Density-matrix bounds for thionylimide (HNSO) as the S–O bond stretches, (6e, 5o)

The model geometry is planar Cs, with these bond lengths in Å: N–S 1.52; S–O 1.47; N–H 1.03. Angles: O–S–N 120°, H–N–S 115°. Dihedral: H–N–S–O 0°. From there S–O is set to r = 1.47, 1.8, 2.1, 2.5, 2.9 and 3.7 Å, the pieces moving rigidly. At each point H is the Coulomb Hamiltonian of 6 electrons in the 5 natural orbitals of a ¹A′ CASSCF/def2-SVP solution, with 13 inner orbitals (12 a′, 1 a″) kept full. This finite model is defined by its integrals in double precision, and its lower bounds say nothing about the continuum.

Orbitals at 1.47 Å (Cs labels; main atomic weights):
1 (a″): π(N–S, S–O); S 3p 55%, O 2p 28%
2 (a′): σ(S–O); O 2p 66%, S 3p 23%
3 (a″): nonbonding π; O 2p 48%, N 2p 47%
4 (a″): π*(N–S, S–O); S 3p 42%, N 2p 34%
5 (a′): σ*(S–O); S 3p 36%, O 2p 23%, S 3s 14%, non-valence 12%

E(r) is H's lowest singlet eigenvalue, in millihartree (mEh) from −527.091 hartree. The correlation energy will mean its depth below the restricted Hartree–Fock solution of H that is reached from Φ, the closed-shell determinant of these orbitals with most weight in that state. How do the lower bounds hold up along this path, and do MP2 or coupled cluster fall below them?

Energy bounds are rounded outwards (lower ones down, upper ones up), and MP2, CCSD and CCSD(T) energies towards E. The bounds' gaps, and the percentages that follow, come from the printed numbers.

⟨H⟩ is linear in the one- and two-electron density matrices (the moments), so its minimum under conditions that every state obeys is a lower bound, here certified in interval arithmetic. The minimizing moments are called the optimum. With annihilators a, occupations n = a†a and their total N, ⟨B†B⟩ ≥ 0 for any linear combination B of monomials aa (D), a†a† (Q) or a†a (G). For aaa (T1) or a†aa (T2), the three-electron terms cancel in ⟨B†B + BB†⟩ ≥ 0. The moments are spin-invariant, and obey the sum rules ⟨X(N − 6)⟩ = ⟨XS_z⟩ = 0 for X = 1 or a†a.

Full CI gives the trial state Ψ (¹A′), which is numerically exact, so the gaps below are the lower bounds' own slack.
r | natural occupations | weight of Φ | correlation energy | E ≤
1.47 Å | 1.98 1.97 1.91 0.11 0.03 | 0.93 | 77.8 | −81.063
1.8 Å | 1.98 1.92 1.80 0.22 0.08 | 0.86 | 118 | −32.316
2.1 Å | 1.98 1.81 1.61 0.41 0.19 | 0.73 | 128 | 21.31
2.5 Å | 2.00 1.52 1.23 0.77 0.49 | 0.46 | 126 | 53.60
2.9 Å | 2.00 1.26 1.07 0.93 0.74 | 0.29 | 131 | 60.880
3.7 Å | 2.00 1.06 1.01 0.99 0.94 | 0.21 | 137 | 63.409

Lower bounds, with each gap as a share of the correlation energy:
r | DQ | DQG | DQG+T1 | DQG+T1+T2
1.47 Å | −234.5 (197%) | −83.49 (3.1%) | −82.370 (1.7%) | −81.296 (0.30%)
1.8 Å | −362 (279%) | −39.45 (6.0%) | −36.89 (3.9%) | −34.024 (1.4%)
2.1 Å | −477 (389%) | 9.48 (9.2%) | 13.73 (5.9%) | 17.66 (2.9%)
2.5 Å | −586 (508%) | 45.31 (6.6%) | 48.83 (3.8%) | 51.07 (2.0%)
2.9 Å | −650 (543%) | 56.82 (3.1%) | 59.415 (1.1%) | 59.928 (0.73%)
3.7 Å | −721 (573%) | 62.207 (0.88%) | 63.277 (0.096%) | 63.310 (0.072%)
mean seconds | 0.02 | 0.03 | 0.04 | 0.1

Next is the DQG optimum, uncertified. An eigenvalue is the least value of a condition's mean square over B with coefficients of norm 1 (– if above −10⁻⁵).
r | DQG gap | largest difference from Ψ's occupations | T1 eigenvalue | T2 eigenvalue | gap closed by T1
1.47 Å | 2.427 | 0.0036 | −0.0030 | −0.0048 | 46%
1.8 Å | 7.134 | 0.019 | −0.010 | −0.018 | 36%
2.1 Å | 11.83 | 0.037 | −0.023 | −0.038 | 36%
2.5 Å | 8.29 | 0.091 | −0.050 | −0.079 | 42%
2.9 Å | 4.06 | 0.064 | −0.064 | −0.11 | 64%
3.7 Å | 1.202 | 0.040 | −0.069 | −0.12 | 89%

At 1.47 Å, Ψ has the leading weights |22200⟩ 0.931, |22020⟩ 0.041, |21111⟩ 0.0088 (digits are occupations of that point's natural orbitals, in order). The DQG optimum violates T2, for example on orbitals 2 [σ(S–O)], 4 [π*(N–S, S–O)] and 5 [σ*(S–O)]. For B = a†₄↓a₅↑a₂↑ (braces are anticommutators), {B†, B} = n₂↑(1−n₄↓)n₅↑ + (1−n₂↑)n₄↓(1−n₅↑) = n₄↓ − n₂↑n₄↓ + n₂↑n₅↑ − n₄↓n₅↑ has the mean 0.0004 in Ψ, but −0.0013 in that optimum. Alone, this inequality gives E ≥ −83.34, closing 6.2% of the gap.

That optimum also violates T1, for example on orbitals 1 [π(N–S, S–O)], 3 [nonbonding π] and 4 [π*(N–S, S–O)]. Take B₁ = a₃↑a₁↓a₁↑ and B₂ = a₄↓a₄↑a₃↑.
rounded mean of | Ψ | DQG
{B₁†, B₁} = n₁↑n₁↓n₃↑ + (1−n₁↑)(1−n₁↓)(1−n₃↑) = 1 − n₁↑ − n₁↓ − n₃↑ + n₁↑n₁↓ + n₁↑n₃↑ + n₁↓n₃↑ | 0.9421 | 0.9421
{B₂†, B₂} = n₃↑n₄↑n₄↓ + (1−n₃↑)(1−n₄↑)(1−n₄↓) | 0.0055 | 0.0048
{B₁†, B₂} = [n₃↑ + (1−n₃↑)]a†₁↑a†₁↓a₄↓a₄↑ = a†₁↑a†₁↓a₄↓a₄↑ | −0.0655 | −0.0722
In the last column the cross term's size exceeds the Cauchy–Schwarz limit √(0.9421×0.0048) = 0.0672. For B = B₁ + 11B₂, ⟨B†B + BB†⟩ = 0.9421 + 121×0.0048 − 22×0.0722 = −0.0655, against 0.1666 in Ψ. Alone, this 2×2 block gains next to nothing.

At 2.1 Å, where the DQG gap is largest in mEh, Ψ has the leading weights |22200⟩ 0.729, |22020⟩ 0.138, |21111⟩ 0.046. The DQG optimum violates T2, for example on orbitals 2 [σ(S–O)], 4 [π*(N–S, S–O)] and 5 [σ*(S–O)]. Take B₁ = a†₂↓a₅↑a₂↑ and B₂ = a†₄↓a₅↑a₄↑.
rounded mean of | Ψ | DQG
{B₁†, B₁} = n₂↑(1−n₂↓)n₅↑ + (1−n₂↑)n₂↓(1−n₅↑) = n₂↓ − n₂↑n₂↓ + n₂↑n₅↑ − n₂↓n₅↑ | 0.014 | 0.007
{B₂†, B₂} = n₄↑(1−n₄↓)n₅↑ + (1−n₄↑)n₄↓(1−n₅↑) | 0.006 | −0.001
{B₁†, B₂} = [n₅↑ + (1−n₅↑)]a†₂↑a†₄↓a₄↑a₂↓ = a†₂↑a†₄↓a₄↑a₂↓ | 0.007 | 0.018
The last column's −0.001 for B₂ is already impossible, and the cross term makes it worse. For B = B₁ − B₂, ⟨B†B + BB†⟩ = 0.007 − 0.001 − 2×0.018 = −0.030, against 0.006 in Ψ. Alone, this 2×2 block gives E ≥ 9.92, closing 3.7% of the gap.

That optimum also violates T1, for example on orbitals 2 [σ(S–O)], 3 [mixed π], 4 [π*(N–S, S–O)] and 5 [σ*(S–O)]. Take B₁ = a₅↑a₄↑a₃↓ and B₂ = a₅↓a₅↑a₂↑.
rounded mean of | Ψ | DQG
{B₁†, B₁} = n₃↓n₄↑n₅↑ + (1−n₃↓)(1−n₄↑)(1−n₅↑) = 1 − n₃↓ − n₄↑ − n₅↑ + n₃↓n₄↑ + n₃↓n₅↑ + n₄↑n₅↑ | 0.007 | 0.004
{B₂†, B₂} = n₂↑n₅↑n₅↓ + (1−n₂↑)(1−n₅↑)(1−n₅↓) | 0.002 | −0.001
{B₁†, B₂} = −[n₅↑ + (1−n₅↑)]a†₃↓a†₄↑a₅↓a₂↑ = −a†₃↓a†₄↑a₅↓a₂↑ | −0.003 | −0.011
The last column's −0.001 for B₂ is already impossible, and the cross term makes it worse. For B = B₁ + B₂, ⟨B†B + BB†⟩ = 0.004 − 0.001 − 2×0.011 = −0.019, against 0.003 in Ψ. Alone, this 2×2 block gives E ≥ 9.84, closing 3.0% of the gap.

At 3.7 Å, Ψ has the leading weights |21111⟩ 0.247, |22200⟩ 0.207, |22020⟩ 0.201. The DQG optimum violates T2, for example on orbitals 2 [σ(S–O)], 3 [mixed π], 4 [π*(N–S, S–O)] and 5 [σ*(S–O)]. Take B₁ = a†₃↓a₄↑a₂↑ and B₂ = a†₂↓a₅↑a₂↑.
rounded mean of | Ψ | DQG
{B₁†, B₁} = n₂↑(1−n₃↓)n₄↑ + (1−n₂↑)n₃↓(1−n₄↑) = n₃↓ − n₂↑n₃↓ + n₂↑n₄↑ − n₃↓n₄↑ | 0.375 | 0.483
{B₂†, B₂} = n₂↑(1−n₂↓)n₅↑ + (1−n₂↑)n₂↓(1−n₅↑) | 0.165 | 0.007
{B₁†, B₂} = −[n₂↑ + (1−n₂↑)]a†₂↓a†₄↑a₅↑a₃↓ = −a†₂↓a†₄↑a₅↑a₃↓ | −0.249 | −0.164
For B = B₁ + 2B₂, the last column gives ⟨B†B + BB†⟩ = 0.483 + 4×0.007 − 4×0.164 = −0.145, against 0.039 in Ψ. Alone, this 2×2 block, the better of two tried, gives E ≥ 62.261, closing 4.5% of the gap.

MP2, CCSD (iterated from the CISD amplitudes) and CCSD(T) are floating-point values for the same H, on the restricted Hartree–Fock solution that Φ relaxes to. A – means that the method was not run, the reference being too poor, or did not converge. A ? means that the printed bounds do not decide. Unmarked values lie above E.
r | HOMO–LUMO gap (hartree) | MP2 | CCSD | CCSD(T)
1.47 Å | 0.55 | −63.5 | −78.4 | −80.54
1.8 Å | 0.45 | 11.6 | −23.6 | −31.61
2.1 Å | 0.41 | 111.3 | 36.4 | 21.06 ?
2.5 Å | 0.38 | 156.3 | – | –
2.9 Å | 0.37 | 171.3 | – | –
3.7 Å | 0.37 | 180.1 | 122.0 | 122.0
None of the values shown falls below a lower bound.

One point's lower bound and another's upper bound enclose E(3.7 Å) − E(1.47 Å), which the trial energies put at 144.472.
conditions | at least | at most | width over that
DQG | 62.207 − (−81.063) = 143.27 | 63.409 − (−83.49) = 146.899 | 2.5%
DQG+T1 | 63.277 − (−81.063) = 144.34 | 63.409 − (−82.370) = 145.779 | 1.0%
DQG+T1+T2 | 63.310 − (−81.063) = 144.373 | 63.409 − (−81.296) = 144.705 | 0.23%
DQG proves that 1.47 Å is the lowest of these points in this orbital space, whereas DQ cannot rule out 1.8 Å, 2.1 Å, 2.5 Å, 2.9 Å or 3.7 Å.